Weighted Anderson clusters for the spin-(2, ½, ½, 1) Heisenberg chain of corner-sharing pentagons

Each cell n ∈ ℤ has spins aₙ, bₙ, cₙ and dₙ of lengths 2, ½, ½ and 1 (ħ = 1), and

H = Σₙ [aₙ·bₙ + bₙ·dₙ + dₙ·aₙ₊₁ + aₙ·cₙ + cₙ·aₙ₊₁].

Bound the ground-state energy per cell, e, by sharing each coupling among its copies in a finite cluster, equally and then optimally.

Gaps come from the printed, rounded bounds.

If the translates of K add up to H, then e is at least K's lowest level. All bounds are verified and rounded outwards. On the consecutive sites a₁, b₁, c₁, d₁, a₂ (written a₁…a₂), equal shares give

K = a₁·b₁ + b₁·d₁ + d₁·a₂ + a₁·c₁ + c₁·a₂.

The lowest sectors of K begin at −5.706 for total spin 0 (4 multiplets), −6.316 for 1 (10), −6.7332 for 2 (12) and −5.486 for 3 (11). So e ≥ −6.734.

On d₁…b₃, equal shares give

K = (1/2) (a₂·b₂ + a₃·b₃ + d₁·a₂ + d₂·a₃) + b₂·d₂ + a₂·c₂ + c₂·a₃.

The lowest sectors of K begin at −6.656 for total spin ½ (36 multiplets), −6.590 for 3/2 (59), −5.684 for 5/2 (64) and −4.700 for 7/2 (54). So e ≥ −6.656.

The lowest multiplet has ⟨a₂·b₂⟩ = −1.35 and ⟨a₃·b₃⟩ = −1.47; ⟨d₁·a₂⟩ = −2.938 and ⟨d₂·a₃⟩ = −2.907. To first order, moving part of a positive coupling to a copy with a higher mean raises the level. Optimizing and rounding gives

K = 0.75 a₂·b₂ + 0.25 a₃·b₃ + b₂·d₂ + 0.5 d₁·a₂ + 0.5 d₂·a₃ + a₂·c₂ + c₂·a₃.

The lowest sectors of K begin at −6.640 for total spin ½, −6.370 for 3/2, −5.788 for 5/2 and −4.869 for 7/2. So e ≥ −6.640.

Matrix-product states of bond dimension χ give e ≤ −5.842 (χ = 2), −6.357 (χ = 4), −6.434 (χ = 8), −6.447 (χ = 16), −6.449 (χ = 32) and −6.450 (χ = 48). For 9 of the 17 clusters tried, picked by their results, the table has the lower bound with equal shares, that level's total spin, and the bound with optimized shares. A gap is the distance to −6.450 as a fraction of |e| ≈ 6.450.

cluster | spins | states | equal shares | total spin | gap | optimized | gap | time
a₁…a₂ | 5 | 300 | −6.734 | 2 | 4.4% | −6.734 | 4.4% | 0.01 s
b₁…c₂ | 6 | 240 | −7.803 | 0 | 21% | −7.803 | 21% | 0.01 s
c₁…d₂ | 6 | 360 | −7.640 | ½ | 18% | −7.640 | 18% | 0.01 s
a₁…b₂ | 6 | 600 | −6.693 | 3/2 | 3.8% | −6.687 | 3.7% | 0.03 s
d₁…a₃ | 6 | 900 | −6.657 | 1 | 3.2% | −6.656 | 3.2% | 0.03 s
d₁…b₃ | 7 | 1800 | −6.656 | ½ | 3.2% | −6.640 | 2.9% | 0.05 s
c₁…b₃ | 8 | 3600 | −6.884 | 1 | 6.7% | −6.639 | 2.9% | 0.1 s
a₁…a₃ | 9 | 18000 | −6.593 | 2 | 2.2% | −6.554 | 1.6% | 0.5 s
c₁…d₃ | 10 | 21600 | −7.045 | ½ | 9.2% | −6.597 | 2.3% | 0.8 s

So −6.554 ≤ e ≤ −6.450. The lower bound comes from the row a₁…a₃, by a separate certificate that is not printed. The cluster b₁…c₂, which cuts a₁·b₁, a₁·c₁ on the left and b₂·d₂, c₂·a₃ on the right, leaves an optimized gap of 1.353, which is 6.6 times the 0.206 of d₁…a₃, which cuts b₁·d₁, c₁·a₂ on the left and a₃·b₃, a₃·c₃ on the right. On c₁…b₃ optimizing gains 0.245. With the rest kept equal, reweighting aₙ·bₙ alone recovers 51% of the unrounded gain; dₙ·aₙ₊₁ alone, 18%; cₙ·aₙ₊₁ alone, 93% (separate gains need not add up).

On a₁…a₃, the rounded shares below, listed from left to right, prove e ≥ −6.55401. This cluster's −6.554 in the table above uses the shares before rounding. At the optimum, some state of the lowest level gives all copies of a term one mean. The means are uncertified.

term | copies' means at equal shares | new shares | common mean at the optimum | trial state
aₙ·bₙ | −1.46, −1.45 | 0.33, 0.67 | −1.438 | −1.462
bₙ·dₙ | −0.02, −0.04 | 0.51, 0.49 | −0.061 | −0.030
dₙ·aₙ₊₁ | −2.93, −2.98 | 0.87, 0.13 | −2.937 | −2.913
aₙ·cₙ | −1.22, −0.94 | 0.35, 0.65 | −1.056 | −0.953
cₙ·aₙ₊₁ | −0.96, −1.21 | 0.54, 0.46 | −1.062 | −1.093

With coupling J on cₙ·aₙ₊₁, the cluster d₁…b₃ has these rounded best shares. The upper bounds use χ ≤ 16.

J | equal-share bound | shares of aₙ·bₙ | dₙ·aₙ₊₁ | e ≥ | e ≤
0.25 | −6.271 | 1, 0 | 0.1, 0.9 | −6.153 | −6.135
0.5 | −6.290 | 1, 0 | 0.25, 0.75 | −6.222 | −6.157
1.5 | −7.244 | 0.7, 0.3 | 0.6, 0.4 | −7.236 | −7.081
2 | −7.908 | 0.7, 0.3 | 0.5, 0.5 | −7.903 | −7.771